A band-filling lower bound for the Kondo lattice model on the chain at n = 4/5

Spin-½ electrons move on an infinite one-dimensional lattice. Each site i also has a localized spin ½, labelled i′. The bonds are j–(j+1). Each site has two bonds.

  H = −Σ_bonds t T_ij + Σ_sites J_K S_i·S_i′,

with T_ij = Σ_σ (c†_iσ c_jσ + h.c.), n_i = n_i↑ + n_i↓ and S_i the spin at i. Here t = 1 and J_K = 0.5. There are n = 4/5 electrons per site, and e is the ground-state energy per site. How well does Pauli's principle for composite fermions bound e?

Bounds are rounded outwards (lower ones down, upper ones up). Gaps and percentages come from the printed numbers.

All sites are equivalent, so a ground state averaged over lattice symmetries and spin rotations has ⟨n_iσ⟩ = 2/5. Let F_i = (S_i′·σ)c_i, with σ the Pauli matrices, and y = S_i·S_i′. Summed over spin, c†F = 2y and F†F = (3/4)n_i − 2y. The mean anticommutators are 1 for c and 3/4 − 2⟨y⟩ for F, with no cross term, and ⟨y⟩ ≥ −3/5 makes the latter at most 39/20. For any μ and λ, H − (μ − 3λ/4)N is a quadratic form in (c, F), and each level ε of the hopping matrix gives it the block [[ε − μ, 0.125 + λ/2], [0.125 + λ/2, λ]]. Since 0 ≤ A†A ≤ {A, A†} for any sum A of these operators, the matching block of occupations lies between 0 and diag(1, 39/20). Its least energy f is the sum of the negative eigenvalues of that diagonal matrix times the form's block. They solve E² − τE + D = 0, with τ the product's trace and D its determinant. With both spins,
  e ≥ 0.8μ − 0.6λ + 2 avg f(ε),
where avg is the mean over the levels.

The band is ε = −2 cos k. Let w sum the products of t over the walks of j steps from the origin to each site. By j:
    1: 1 on (−1), (1). Σw² = 2.
    2: 2 on (0); 1 on (−2), (2). Σw² = 6.
    3: 3 on (−1), (1); 1 on (−3), (3). Σw² = 20.
    4: 6 on (0); 4 on (−2), (2); 1 on (−4), (4). Σw² = 70.
    5: 10 on (−1), (1); 5 on (−3), (3); 1 on (−5), (5). Σw² = 252.
    6: 20 on (0); 15 on (−2), (2); 6 on (−4), (4); 1 on (−6), (6). Σw² = 924.
The moment M_j = avg ε^j is (−1)^j w at the start, and M_2j = Σw². So M_2 = 2, M_4 = 6, M_6 = 20 and M_8 = 70, and odd ones vanish.

A site's |t| add up to 2, so x = ε/2 lies in [−1, 1], and any polynomial p(x) ≤ f there gives a bound. It suffices that p ≤ 0, p ≤ τ and p² − τp + D ≥ 0, which exact root isolation confirms. The mean of x^j is M_j/2^j.
  μ = −0.3, λ = 0: τ = ε + 0.3, D = −39/1280, p = −0.673x² + 0.798x − 0.258, and −0.24 + 2(−0.258 − 0.673 × 0.5) gives e ≥ −1.4290.
  μ = −0.4, λ = 0: τ = ε + 0.4, D = −39/1280, p = 0.337x⁴ + 0.213x³ − 1.03x² + 0.59x − 0.123, and −0.32 + 2(−0.123 − 1.03 × 0.5 + 0.337 × 0.375) gives e ≥ −1.3433.
  μ = −0.7, λ = 0: τ = ε + 0.7, D = −39/1280, p = 0.289x⁶ − 0.436x⁵ − 0.314x⁴ + 0.916x³ − 0.596x² + 0.176x − 0.047, and −0.56 + 2(−0.047 − 0.596 × 0.5 − 0.314 × 0.375 + 0.289 × 0.3125) gives e ≥ −1.3049.
For the last, with each entry rounded from its exact value:
ε | τ | D | roots | f | p
−2 | −1.300 | −0.030 | −1.323, 0.023 | −1.323 | −1.324
−1.5 | −0.800 | −0.030 | −0.836, 0.036 | −0.836 | −0.845
−1 | −0.300 | −0.030 | −0.380, 0.080 | −0.380 | −0.400
−0.5 | 0.200 | −0.030 | −0.101, 0.301 | −0.101 | −0.143
0 | 0.700 | −0.030 | −0.041, 0.741 | −0.041 | −0.047
0.5 | 1.200 | −0.030 | −0.025, 1.225 | −0.025 | −0.028
1 | 1.700 | −0.030 | −0.018, 1.718 | −0.018 | −0.022
1.5 | 2.200 | −0.030 | −0.014, 2.214 | −0.014 | −0.015
2 | 2.700 | −0.030 | −0.011, 2.711 | −0.011 | −0.012

Upper bounds come from trial states. Uncorrelated sites, filled at random so as to minimize just the on-site terms, have energy −0.3. A Fermi sea among frozen local spins (hardly any net spin) gives e ≤ −1.2154. Matrix-product states of bond dimension 16, 40 and 100 give e ≤ −1.2241, −1.2294 and −1.2302, the last with Sᶻ = 1/10 per cell. A gap is the distance from a lower bound to −1.2302, relative to the energy −0.3 + 1.2302 = 0.9302 gained over the uncorrelated sites.

Higher degrees use longer walks:
highest degree allowed | μ | λ | lower bound | gap | seconds
2 | −0.3 | 0 | −1.4290 | 21% | 0.1
4 | −0.4 | 0 | −1.3433 | 12% | 0.1
6 | −0.7 | 0 | −1.3049 | 8.0% | 0.2
8 | −0.64 | 0.01 | −1.2811 | 5.5% | 0.2
12 | −0.61 | 0.01 | −1.2757 | 4.9% | 0.3
16 | −0.62 | 0.01 | −1.2743 | 4.7% | 0.4
24 | −0.61 | 0.01 | −1.2735 | 4.7% | 0.8

Bounding the two parts of H separately gives −1.2142 for the free band (at degree 24) and −0.3 for the on-site term, or −1.5142 together, a gap of 31%. The table's last row closes 85% of that. With λ = 0, which leaves out the identity for F†F, degree 24 gives −1.2828 in place of −1.2735.

Anderson's bound instead spreads one cell of H − μN over equivalent terms of an operator h on the sites 0 1 2 3, numbered from 1, and takes its lowest level over all particle numbers. The best weights, at μ = −0.72, round to
  h = −0.53(T_12 + T_34)/2 − 0.47 T_23 + 0.03(S_1·S_1′ + S_4·S_4′)/2 + 0.47(S_2·S_2′ + S_3·S_3′)/2 + 0.16(n_1 + n_4)/2 + 0.56(n_2 + n_3)/2.
With 0, 1, 2, … electrons the lowest levels are about 0.00, −0.45, −0.726, −0.747, −0.746, −0.54, −0.27, 0.48, 1.44. The proved minimum gives e ≥ −0.7469 − 0.72 × 0.8 = −1.3229. A separate certificate, not shown, has less rounded coefficients, and its own minimum over all particle numbers gives −1.3227.
Below, n varies, and new upper bounds are from mean-field states.
n | separate parts | degree 24 | cluster | upper bound
1/4 | −0.5822 | −0.5334 | −0.5542 | −0.4937
1/2 | −1.0901 | −0.9549 | −1.0145 | −0.9084
3/4 | −1.4605 | −1.2373 | −1.2848 | −1.1812
4/5 | −1.5142 | −1.2735 | −1.3227 | −1.2302
1 | −1.6514 | −1.3443 | −1.4320 | −1.2848
The cluster never beats the degree-24 bound here.

Result: −1.2735 ≤ e ≤ −1.2302, a gap of 4.7%. The lower bound comes from band filling at degree 24, by a separate certificate that is not shown. The best mean-field energy found, −1.2154, is too high by 0.0148 to 0.0581.